Low levels of the soft-core Coulomb potential in two dimensions, bounded by tangent power laws

In the continuum in two dimensions, H = −½∇² + V(r) in atomic units, with V(r) = −1/√(r² + 1). A level (n,ℓ) has n radial nodes and angular momentum ℓ. Bound (0,0), (0,1), (1,0), (0,2), (0,3), (1,2), (0,4), (1,3) and (3,0), with errors relative to each level's binding energy.

Bounds are rounded outwards (lower ones down, upper ones up). Errors and gaps come from the printed numbers.

Here V′ = r/(1 + r²)^(3/2) is positive, and V″ = −(2r² − 1)/(1 + r²)^(5/2). If V is a convex function of h(r), each tangent c + a h lies below V and bounds every level from below, by min–max. Concavity gives upper bounds. Any contact radius t is valid. The tables round the best t, and give the tangent's a and c, the level in the potential a h, and the bound that results. Errors are measured from the middle of the node count's intervals, in the last table.

For h = −1/r, rV″ + 2V′ = 3r/(1 + r²)^(5/2) is positive, so V is convex in h. Then a = t³/(1 + t²)^(3/2) and c = −1/(1 + t²)^(3/2). The Coulomb levels give E ≥ c − 0.5a²/N², with N = n + ℓ + 0.5. This is best where t³V′ = t⁴/(1 + t²)^(3/2) equals N².
level | N | t | a | c | level of a h | lower | error
(0,0) | 0.5 | 0.88 | 0.28832 | −0.4231 | −0.1663 | −0.590 | 36%
(0,1) | 1.5 | 2.7 | 0.82463 | −0.04190 | −0.15111 | −0.194 | 11%
(1,0) | 1.5 | 2.7 | 0.82463 | −0.04190 | −0.15111 | −0.194 | 60%
(0,2) | 2.5 | 6.5 | 0.9655 | −0.00352 | −0.07458 | −0.0781 | 2.0%
(0,3) | 3.5 | 12.4 | 0.99032 | −0.000519 | −0.040030 | −0.04055 | 0.39%
(1,2) | 3.5 | 12.4 | 0.99032 | −0.000519 | −0.040030 | −0.04055 | 2.4%
(0,4) | 4.5 | 20 | 0.996262 | −0.0001245 | −0.0245071 | −0.024632 | 0.11%
(1,3) | 4.5 | 20 | 0.99626 | −0.000125 | −0.024507 | −0.02464 | 0.60%
(3,0) | 3.5 | 12.4 | 0.9903 | −0.00052 | −0.04003 | −0.0406 | 31%

For h = r², rV″ − V′ = −3r³/(1 + r²)^(5/2) is negative, so V is concave in h. Then a = 0.5/(1 + t²)^(3/2) and c = −0.5(2 + 3t²)/(1 + t²)^(3/2). The oscillator gives E ≤ c + M√(0.5a), with M = 4n + 2ℓ + 2. This is best where t³V′ = t⁴/(1 + t²)^(3/2) equals 0.25M².
level | M | t | a | c | level of a h | upper | error
(0,0) | 2 | 1.62 | 0.07246 | −0.7154 | 0.3807 | −0.334 | 23%
(0,1) | 4 | 4.3 | 0.005811 | −0.3340 | 0.2156 | −0.118 | 32%
(1,0) | 6 | 9.2 | 0.0006309 | −0.1615 | 0.1066 | −0.054 | 55%
(0,2) | 6 | 9.2 | 0.00063089 | −0.161458 | 0.106565 | −0.0548 | 28%
(0,3) | 8 | 16.1 | 0.00011912 | −0.09287 | 0.06174 | −0.0311 | 23%
(1,2) | 10 | 25 | 0.00003192 | −0.05992 | 0.03995 | −0.0199 | 50%
(0,4) | 10 | 25 | 0.00003192 | −0.05992 | 0.03995 | −0.0199 | 19%
(1,3) | 12 | 36 | 0.00001070 | −0.04164 | 0.02776 | −0.0138 | 44%
(3,0) | 14 | 49 | 4.2473×10⁻⁶ | −0.0306016 | 0.0204018 | −0.0101 | 67%

A validated node count gives the true levels. They are shown with the gap between the best bounds above, the uncertified mean radius, and the local power 1 + rV″/V′ there:
level | E between | envelope gap | ⟨r⟩ | power
(0,0) | −0.4339 and −0.4338 | 59% | 1.60 | −0.16
(0,1) | −0.1741 and −0.1740 | 44% | 3.83 | −0.81
(1,0) | −0.1212 and −0.1211 | 116% | 6.18 | −0.92
(0,2) | −0.07660 and −0.07659 | 30% | 7.90 | −0.95
(0,3) | −0.040393 and −0.040392 | 23% | 14.2 | −0.99
(1,2) | −0.039593 and −0.039592 | 52% | 17.1 | −0.99
(0,4) | −0.0246055 and −0.0246054 | 19% | 22.6 | −0.99
(1,3) | −0.024493 and −0.024492 | 44% | 26.2 | −1.00
(3,0) | −0.03100 and −0.03099 | 98% | 24.3 | −0.99

Of the eight steps between these levels in order of energy, the envelopes prove (0,0) < (0,1) and (0,2) < (0,3).